A spin-8 Bose gas with collision energies 3, 7, 4, 0, 8, 7, 5, 8, 3: bounds for all particle numbers

N bosons of spin f = 8 share one spatial mode, so each has 17 states. With n_F the number of pairs of total spin F = 0, 2, 4, 6, 8, 10, 12, 14, 16,
H = 3 n₀ + 7 n₂ + 4 n₄ + 8 n₈ + 7 n₁₀ + 5 n₁₂ + 8 n₁₄ + 3 n₁₆.
Bound the ground-state energy E_N for every N, and the energy per pair e = lim 2E_N/N².

Bounds are rounded outwards (lower ones down, upper ones up), and the certificate's constant and x_F terms down. Gaps and percentages come from the printed numbers.

The energy per pair is linear in the fractions x_F of pairs with each F, and any condensate bounds it from above. In one Zeeman state the x_F are squared Clebsch–Gordan coefficients, and the energies are about 3 for |8⟩, 5.419 for |7⟩, 4.952 for |6⟩, 5.448 for |5⟩, 5.851 for |4⟩, 4.537 for |3⟩, 4.715 for |2⟩, 5.048 for |1⟩ and 4.874 for |0⟩. The lowest has x = (0, 0, 0, 0, 0, 0, 0, 0, 1). Among all superpositions of two Zeeman states, the following have the two lowest interior minima. The state √p |4⟩ + √(1 − p) |2⟩ has at most 5.851190 p² + 4.714555 (1 − p)² + 5.971954 p(1 − p), which is at most 4.06412 at p = 0.376. The state √p |3⟩ + √(1 − p) |1⟩ has at most 4.537106 p² + 5.047881 (1 − p)² + 7.137841 p(1 − p), which is at most 4.15406 at p = 0.604. A search over all 17 amplitudes finds nothing below the best of these, so e ≤ 3.00000, with x ≈ (0, 0, 0, 0, 0, 0, 0, 0, 1.000).

For k = 1, …, 16, the rank-k multipole's square, N + 2 Σ R_k(F) n_F with the 6j symbol R_k(F) = 17{8 8 F; 8 8 k}, isn't negative. So G_k = Σ R_k(F) x_F ≥ −1/(N − 1), which tends to 0. Minimizing over the x_F under such conditions bounds e from below. Start from e ≥ 0 at x₆ = 1, and each time impose the violated one that gains most. Only the closest runners-up are named, and bounds come from the unrounded minima.
1. G₁₃ ≈ −x₀ + 0.3969 x₂ − 0.095 x₄ − 0.202 x₆ + 0.354 x₈ + 0.202 x₁₀ + 0.0282 x₁₂ + 0.001 x₁₄ + 5×10⁻⁶ x₁₆ is −0.202 there. Imposing G₁₃ ≥ 0 gives e ≥ 2.36119, at x₂ ≈ 0.337 and x₆ ≈ 0.663. In its place, G₉ (which was −0.22) would give 2.16897, G₁ (which was −0.71) would give 1.33043 and G₇ (which was −0.21) would give 1.32237.
2. G₁₂ ≈ x₀ − 0.4939 x₂ + 0.3465 x₄ − 0.2138 x₆ − 0.008 x₈ + 0.343 x₁₀ + 0.0961 x₁₂ + 0.0055 x₁₄ + 4×10⁻⁵ x₁₆ is −0.308 there. Imposing G₁₂ ≥ 0 gives e ≥ 2.99986, at x₂ ≈ 0.00003, x₆ ≈ 0.00009 and x₁₆ ≈ 0.99988. In its place, G₁₀ (which was −0.20) would give 2.99698, G₇ (which was −0.16) would give 2.88813 and G₉ (which was −0.049) would give 2.71555.
All 16 now hold. As Σ x_F = 1,
3 x₀ + 7 x₂ + 4 x₄ + 8 x₈ + 7 x₁₀ + 5 x₁₂ + 8 x₁₄ + 3 x₁₆ ≥ 2.999863 + 12.6556 G₁₃ + 2.07197 G₁₂ + 10.583767 x₀ + 1.484869 x₄ + 0.536591 x₈ + 0.732704 x₁₀ + 1.443482 x₁₂ + 4.975615 x₁₄,
so for every N, 2.999863 N(N − 1) − 14.72757 N ≤ 2E_N ≤ 3 N(N − 1). This certificate is rounded.

Unrounded, the best condensate has, for k ≤ 8, G₁ ≈ 0.89, G₂ ≈ 0.70, G₃ ≈ 0.49, G₄ ≈ 0.30, G₅ ≈ 0.17, G₆ ≈ 0.079, G₇ ≈ 0.033, G₈ ≈ 0.012. Its excess of 0.000137 over 2.999863 comes from the certificate's terms (multiplier times value in the unrounded state), led by 2.07197·3.51×10⁻⁵ for G₁₂ (53%) and 12.6556·4.68×10⁻⁶ for G₁₃ (43%). The other 4% is rounding.

Any q of the bosons have at least the q-particle ground energy, so that energy per pair also bounds e. It can be taken for the plain H, or after subtracting the best multiples of the G_k.
q | levels | e ≥, plain | e ≥, with G_k | gap | time
2 | 9 | 0.00000 | 2.99986 | 0.0061% | 2 ms
3 | 41 | 2.03012 | 2.99994 | 0.0026% | 0.1 s
4 | 177 | 2.56365 | 2.99996 | 0.0017% | 0.2 s
Gaps are shares of 271/51 − 3.00000, the gain over the mean pair energy. So 2.99996 ≤ e ≤ 3.00000, with the lower bound from the row q = 4, whose own certificate isn't printed.

At finite N, the bounds on E_N are:
N | ≥ (same certificate) | ≥ (linear program at this N) | ≤ (diagonalization) | ≤ (condensate)
4 | −11.5 | 4.2 | 15.4 | 18.0
5 | −6.9 | 8.6 | 28.5 | 30.0
6 | 0.8 | 14.3 | 43.9 | 45.0
8 | 25.0 | 31.9 | 83.9 | 84.0